Temple and Schur bounds for Ni₃Mn₂ as a trigonal bipyramid without equatorial bonds

Sites 1, 2 are Mn²⁺ (s = 5/2); sites 3, 4, 5 are Ni²⁺ (s = 1). H = Σ J Sᵢ·Sⱼ over 6 bonds (model values, cm⁻¹):
J = 14 on 2–5
J = 12 on 1–5, 2–4
J = 8 on 1–4, 3–4, 3–5
Bound E(S), the lowest energy of total spin S, and find the ground state's spin.

Bounds are rounded outwards (lower ones down, upper ones up), and the squared elements w and the terms of Schur's sum are rounded up. Errors and differences come from the printed numbers.

With S(…) summing spins, H is H₀ = 12 S(1,2,3)·S(4,5) plus V = −4 S₁·S₄ + 2 S₂·S₅ − 4 S₃·S₄ − 4 S₃·S₅. If S(1,3), S(1,2,3) and S(4,5) have spins a, b and c, H₀ has Kambe's levels ε = −6 b(b+1) − 6 c(c+1) + 6 S(S+1). Piece by piece,
  −4 S₁·S₄ ≥ −4×(5/2)×1 = −10
  2 S₂·S₅ ≥ −2×1×(5/2 + 1) = −7
  −4 S₃·S₄ ≥ −4×1×1 = −4
  −4 S₃·S₅ ≥ −4×1×1 = −4
So V ≥ −10 − 7 − 4 − 4 = −25.

By Weyl, a sector's nth level is at least its nth ε − 25; ρ is this bound for n = 2. Its first Kambe state has ⟨H⟩ = η ≥ E, where each bond of V adds J × projection factors × the dot product of the groups it joins. V's squared elements w to other states follow from 6j symbols, and only nonzero ones are listed. Temple gives E ≥ η − Σw/(ρ − η) if η < ρ. The Schur complement gives E ≥ L if L < ρ and Σ w/(ε − 25 − L) ≤ η − L.

S = 4, 23 multiplets: (a, b, c) = (7/2, 6, 2) at ε = −168, (5/2, 5, 2) at −96, (7/2, 5, 2) at −96, (5/2, 5, 1) at −72, …
  η = −168 − 4×(5/12)×(1/2)×(−14) + 2×(5/12)×(1/2)×(−14) − 4×(1/6)×(1/2)×(−14) − 4×(1/6)×(1/2)×(−14) = −917/6, between −152.83334 and −152.83333, and ρ = −121.
  To (5/2, 5, 2) at −96: w = (−4 + 4 + 4)²×65/231 < 4.5022
  To (7/2, 5, 2) at −96: w = (−5×4 − 7×2 − 2×4 − 2×4)²×65/5544 < 29.311
  To (5/2, 5, 1) at −72: w = (−4 + 4 − 4)²×65/154 < 6.7533
  To (7/2, 5, 1) at −72: w = (−5×4 + 7×2 − 2×4 + 2×4)²×65/3696 < 0.63312
  Temple: E ≥ −152.83334 − 41.19962/31.83333 ≥ −154.128.
  Schur: L = −153.988 works, as 4.5022/32.988 + 29.311/32.988 + 6.7533/56.988 + 0.63312/56.988 ≤ 0.13648 + 0.88854 + 0.11851 + 0.01111 = 1.15464 ≤ 1.15466.

S = 3, 26 multiplets: (a, b, c) = (5/2, 5, 2) at ε = −144, (7/2, 5, 2) at −144, (3/2, 4, 2) at −84, (5/2, 4, 2) at −84, …
  η = −144 − 4×(31/70)×(1/2)×(−12) + 2×(1/2)×(1/2)×(−12) − 4×(2/35)×(1/2)×(−12) − 4×(2/35)×(1/2)×(−12) = −4782/35, between −136.6286 and −136.6285. The lowest ε is degenerate, so Weyl's E ≥ −169 stands.

S = 2, 25 multiplets: (a, b, c) = (3/2, 4, 2) at ε = −120, (5/2, 4, 2) at −120, (7/2, 4, 2) at −120, (3/2, 3, 2) at −72, …
  η = −120 − 4×(21/40)×(1/2)×(−10) + 2×(5/8)×(1/2)×(−10) − 4×(−3/20)×(1/2)×(−10) − 4×(−3/20)×(1/2)×(−10) = −121.75. The lowest ε is degenerate, so Weyl's E ≥ −145 stands.

Diagonalization certifies −153.43795 ≤ E(4) ≤ −153.43794. Errors from that upper end, relative to η − E ≈ −152.83333 + 153.43794 = 0.60461, with Schur and Ritz keeping the lowest Kambe states exactly:
  Weyl: ≥ −193 (6543%)
  Temple: ≥ −154.128 (114%)
  1 state: ≥ −153.988 (91%), ≤ −152.83333 (100%)
  3 states: ≥ −153.484 (7.6%), ≤ −153.348 (15%)
  5 states: ≥ −153.4402 (0.37%), ≤ −153.4304 (1.2%)
  11 states: ≥ −153.43798 (<0.01%), ≤ −153.43778 (0.026%)

For other spins Weyl gives E(5) ≥ −133 from (7/2, 6, 2), E(1) ≥ −121 from (3/2, 3, 2), E(0) ≥ −97 from (3/2, 2, 2), and no less for the rest. That leaves S = 3 and 4 open. With every sector diagonalized, E(4) ≤ −153.43794 and any other spin has E ≥ −137.5323, so 4 is lowest, by at least 15.90564 cm⁻¹.